Eight protons in the 0h11/2 shell with a 1/r repulsion: bounds on the lowest I = 4 level

Eight protons occupy one j = 11/2 orbit, a finite basis of 12 states. In MeV,
H = 2 n₀ + 1.75 n₂ + 1.58 n₄ + 1.48 n₆ + 1.44 n₈ + 1.48 n₁₀,
where n_J counts the pairs of angular momentum J = 0, 2, …, 10. The pair energies are the matrix elements of 1/r between oscillator orbitals, scaled and rounded. Bound E, the lowest of the four levels with total spin I = 4.

Bounds are rounded outwards (lower ones down, upper ones up), and the certificate's collected terms down. Gaps and percentages come from the printed numbers.

⟨H⟩ depends only on the mean n_J ≥ 0, so minimizing it under any conditions that every state obeys bounds E from below. There are 8·7/2 = 28 pairs, so E ≥ 28·1.44 = 40.32. Written as a sum over pairs, I² fixes X = 6 n₂ + 20 n₄ + 42 n₆ + 72 n₈ + 110 n₁₀ at I(I + 1) + 8·6·j(j + 1) = 20 + 1716 = 1736. These sum rules give 40.693, at n₆ = 28/3 and n₈ = 56/3.

The square of the rank-k multipole operator (k = 2, …, 11) can't be negative. Recoupled into pairs, it is G_k = 8 + 2 Σ R_k(J) n_J ≥ 0, with R_k(J) = −12{11/2 11/2 J; 11/2 11/2 k} (a 6j symbol). The four holes form pairs too. In a channel of w = 2J + 1 states, reordering the operators counts h_J = n_J + w(1 − 2·8/12) ≥ 0 of them, so n₀ ≥ 1/3, n₂ ≥ 5/3, n₄ ≥ 3, n₆ ≥ 13/3, n₈ ≥ 17/3 and n₁₀ ≥ 7. With v particles unpaired (the seniority), the quasi-spin Casimir gives n₀ = (8 − v)(6 − v)/24. The levels divide into 1 with v = 2 and 3 with v = 4, so n₀ ≤ 1.

Of these 17 inequalities the minimum violates eight. Each step imposes the violated one that raises the bound most. Only the closest runners-up are named, and bounds come from the unrounded minima.
1. G₂ = 8 + (10010 n₀ + 7562 n₂ + 2690 n₄ − 2590 n₆ − 5110 n₈ − 550 n₁₀)/5005 is −15.9 there. Imposing G₂ ≥ 0 gives E ≥ 41.703, at n₄ ≈ 2.64, n₆ ≈ 16.27 and n₁₀ ≈ 9.09. In its place, n₁₀ ≥ 7 would give 41.328, n₂ ≥ 5/3 would give 41.063 and G₈ (which was −6.1) would give 41.005.
2. Imposing n₂ ≥ 5/3 gives E ≥ 41.854, at n₂ = 5/3, n₆ ≈ 16.72, n₈ = 8/9 and n₁₀ = 445/51. In its place, G₄ (which was −5.8) would give 41.837, G₉ (which was −5.0) would give 41.813 and n₈ ≥ 17/3 would give 41.803.
3. Imposing n₀ ≥ 1/3 gives E ≥ 41.973, at n₀ = 1/3, n₂ = 5/3, n₆ ≈ 15.42, n₈ ≈ 2.24 and n₁₀ ≈ 8.34. In its place, n₄ ≥ 3 would give 41.946.
4. Imposing n₄ ≥ 3 gives E ≥ 42.065, at n₀ = 1/3, n₂ = 5/3, n₄ = 3, n₆ ≈ 8.54, n₈ ≈ 7.45 and n₁₀ ≈ 7.01. In its place, G₉ (which was −3.7) would give 42.055.
Now all 17 hold. For a certificate, subtract the conditions with rounded multipliers, collect terms, and give all 28 pairs the lowest coefficient:
H ≥ H − 0.05854 G₂ − 0.1386 h₂ − 0.3579 h₀ − 0.03053 h₄ + 0.0003509 (X − 1736)
≥ −0.63560 + 1.52502 n₀ + 1.52505 n₂ + 1.52502 n₄ + 1.52503 n₆ + 1.52503 n₈ + 1.52503 n₁₀
≥ −0.63560 + 28·1.52502 ≥ 42.064. The unrounded certificate, which isn't printed, proves the stronger 42.065.
Leaving out one group at a time, the linear program falls to 41.856 without the hole pairs and to 42.064 without the even-rank G_k, and can spare seniority or the odd-rank G_k.

Trial states in this sector bound E from above. The one of seniority 2, with n_J ≈ 1.00, 2.20, 3.93, 5.32, 7.64, 7.91, gives E ≤ 42.640. One of greatest G₂, with n_J ≈ 0.34, 3.50, 3.97, 5.31, 5.89, 8.98, gives E ≤ 42.725. The best I = 4 vector in 27 determinants (20 ms), with n_J ≈ 0.34, 1.72, 4.03, 7.11, 7.43, 7.38, gives E ≤ 42.186. The best vector's excess of 0.122 MeV over 42.064 comes from the certificate's terms (multiplier times value in the unrounded state), led by 0.05854·1.37 for G₂ (66%), 0.03053·1.03 for h₄ (26%) and 0.1386·0.0573 for h₂ (7%).

For O of the form a†a†a† (T1) or a†a†a (T2), the three-body terms of O†O + OO† ≥ 0 cancel, which leaves 28 matrix conditions on the n_J, of size ≤ 6. Step 4 violates ten, above all T2 at rank 9/2. That one implies 93 n₀ + 175 n₂ + 128 n₄ − 58 n₆ − 59 n₈ + 11 n₁₀ ≥ 0, where step 4 has −151, and this cut alone gives 42.122. With all 28, a minimum (uncertified) has n_J ≈ 0.33, 1.67, 4.01, 6.94, 7.92, 7.12.
conditions | E ≥ | gap | time
sum rules | 40.693 | 267% | <1 ms
linear program | 42.065 | 22% | 1 ms
+ T1 | 42.065 | 22% | 20 ms
+ T2 | 42.147 | 7.0% | 50 ms
Gaps to the upper bound are shares of the 0.56 MeV spread of the pair energies. So 42.147 ≤ E ≤ 42.186 MeV, with the lower bound from the T2 row, whose own certificate isn't printed.

Nearby spins have these numbers of levels, two lower bounds and upper bound.
I | levels | linear program | + T1, T2 | E ≤
0 | 2 | 42.091 | 42.161 | 42.415
2 | 3 | 42.083 | 42.156 | 42.189
3 | 1 | 42.075 | 42.152 | 42.412
4 | 4 | 42.065 | 42.147 | 42.186
5 | 2 | 42.061 | 42.140 | 42.276
6 | 4 | 42.057 | 42.132 | 42.275
7 | 2 | 42.052 | 42.124 | 42.184
8 | 4 | 42.047 | 42.114 | 42.262
A further trial vector, of unrestricted spin, puts the ground state at or below 42.069. Run on all 15 possible spins, listed or not, the linear program leaves 4 ≤ I ≤ 16 for it, the least bound among the rest being 42.075 at I = 3. Adding T1 and T2 leaves 12 ≤ I ≤ 16, the least bound among the rest being 42.077 at I = 11.